A particle in a polyomino of 15 squares with four partitions

· · A B ·
C D E F ·
G H I J K
L M N O ·

A to O are unit squares. Walls of zero thickness stand between C and D, between I and J, between M and N and between N and O. Bound the lowest eigenvalue λ of the continuum −∇² in the lettered region, with ψ = 0 on its walls. Is the five-point finite-difference eigenvalue a bound here?

Bounds are rounded outwards (lower ones down, upper ones up). Gaps and percentages come from the printed bounds.

Enlarging the region lowers λ, so the enclosing 5×4 box gives λ ≥ π²(1/25 + 1/16) ≥ 1.011. Rounding it into a disc of the same area 15 also lowers it (Faber–Krahn), so λ ≥ 2.4048²π/15 ≥ 1.211. Along a wall-to-wall chord of length ℓ, the kinetic energy is at least π²/ℓ² per unit probability. Summed over the axis-parallel chords through a point, 1/ℓ² is 1/16 + 1/9 = 25/144 in E, F and I; 1/9 + 1/9 = 2/9 in D, G and H; 1/16 + 1/4 = 5/16 in A, B and J; 1/9 + 1/4 = 13/36 in L and M; 1/16 + 1 = 17/16 in N and O; 1/9 + 1 = 10/9 in C; and no less in K. So λ ≥ 25π²/144 ≥ 1.713.

The inscribed 2×2 rectangle ABEF gives λ ≤ π²/2 ≤ 4.935. A better trial state mixes the normalized ground states of four rectangles, each extended by zero: u₁ on ABEF (2×2, level 4.935), u₂ on DEHI (2×2, level 4.935), u₃ on GHLM (2×2, level 4.935) and u₄ on AEIN (1×4, level 10.49). Where they overlap, (∫uᵢuⱼ, ∫∇uᵢ·∇uⱼ) is (0.101, −0.500) for u₁u₂ and u₂u₃; (0.360, 1.12) for u₁u₄; (0.509, 1.58) for u₂u₄. These are rounded to the safe side, and ψ = 7u₁ + 10u₂ + 7u₃ + u₄ has ∫ψ² ≥ 242.5 and ∫|∇ψ|² ≤ 894.9, so λ ≤ 3.691.

Hersch's method gives each shared edge its own number p, and adds p∫ψ² over that edge to the energy on one side and −p∫ψ² on the other, which changes nothing in total. Each square then separates into intervals with these Robin coefficients at their ends (∞ at walls), and λ is at least the lowest square's level. The table gives each interval's two coefficients and its ground state, with rounded constants and coordinates measured within the square, and adds up the exact levels, each rounded down.

square | x ends: ground state | y ends: ground state | level ≥
A | (∞, 0.6): sin(1.88x) | (−1.3, ∞): sinh(0.978(1−y)) | 3.533 − 0.956 = 2.577
B | (−0.6, ∞): sin(1.05(1−x)) | (−0.5, ∞): sin(1.17(1−y)) | 1.108 + 1.358 = 2.466
C | (∞, ∞): sin(πx) | (−2.7, ∞): sinh(2.67(1−y)) | 9.869 − 7.153 = 2.716
D | (∞, −0.5): sin(1.17x) | (−0.6, ∞): sin(1.05(1−y)) | 1.358 + 1.108 = 2.466
E | (0.5, 0.7): cos(1.04x − 0.45) | (0.4, 1.3): cos(1.17y − 0.33) | 1.082 + 1.365 = 2.447
F | (−0.7, ∞): sin(0.921(1−x)) | (1.8, 0.5): cos(1.31y − 0.94) | 0.847 + 1.710 = 2.557
G | (∞, −0.8): sin(0.759x) | (0.5, 2.7): sin(1.42(1−y) + 0.49) | 0.576 + 2.026 = 2.602
H | (0.8, 0.3): cos(0.981x − 0.68) | (1.3, 0.6): cos(1.25y − 0.80) | 0.962 + 1.566 = 2.528
I | (−0.3, ∞): sin(1.35(1−x)) | (2.7, −0.4): sin(0.822y + 0.30) | 1.829 + 0.676 = 2.505
J | (∞, 2.7): sin(2.41x) | (2.7, −1.8): sinh(1.78y + 0.79) | 5.819 − 3.165 = 2.654
K | (−2.7, ∞): sinh(2.67(1−x)) | (∞, ∞): sin(πy) | −7.153 + 9.869 = 2.716
L | (∞, −0.6): sin(1.05x) | (∞, −0.5): sin(1.17y) | 1.108 + 1.358 = 2.466
M | (0.6, ∞): sin(1.88(1−x)) | (∞, −1.3): sinh(0.978y) | 3.533 − 0.956 = 2.577
N | (∞, ∞): sin(πx) | (∞, −2.7): sinh(2.67y) | 9.869 − 7.153 = 2.716
O | (∞, ∞): sin(πx) | (∞, −2.7): sinh(2.67y) | 9.869 − 7.153 = 2.716

Hence λ ≥ 2.447, set by E. Subdividing tightens this. Each row below uses the optimal p on its grid for the lower bound, and Rayleigh–Ritz with piecewise biquadratic functions for the upper one. Graded parts grow as 1:3:5:… from both ends.

parts per side | numbers p | functions | lower | upper | gap/upper | time
1 | 17 | 35 | 2.512 | 3.256 | 23% | 8 ms
2 equal | 94 | 189 | 2.747 | 3.173 | 13% | 20 ms
4 equal | 428 | 857 | 2.901 | 3.127 | 7.2% | 40 ms
8 equal | 1816 | 3633 | 2.988 | 3.104 | 3.7% | 0.2 s
8 graded | 1816 | 3633 | 3.033 | 3.088 | 1.8% | 0.2 s
16 graded | 7472 | 14945 | 3.066 | 3.084 | 0.58% | 0.8 s

The certificate's 2.447 closes 54% of the gap between the chords' 1.713 and the upper bound 3.084.

On a box, the five-point Laplacian always underestimates λ. On this region it gives, in floating point:

spacing | inner points | eigenvalue | verdict
1/2 | 35 | 3.552 | too high
1/3 | 97 | 3.404 | too high
1/4 | 189 | 3.325 | too high
1/6 | 463 | 3.244 | too high
1/8 | 857 | 3.203 | too high
1/12 | 2005 | 3.162 | too high
1/16 | 3633 | 3.142 | too high
1/24 | 8329 | 3.122 | too high

So it is not a lower bound here.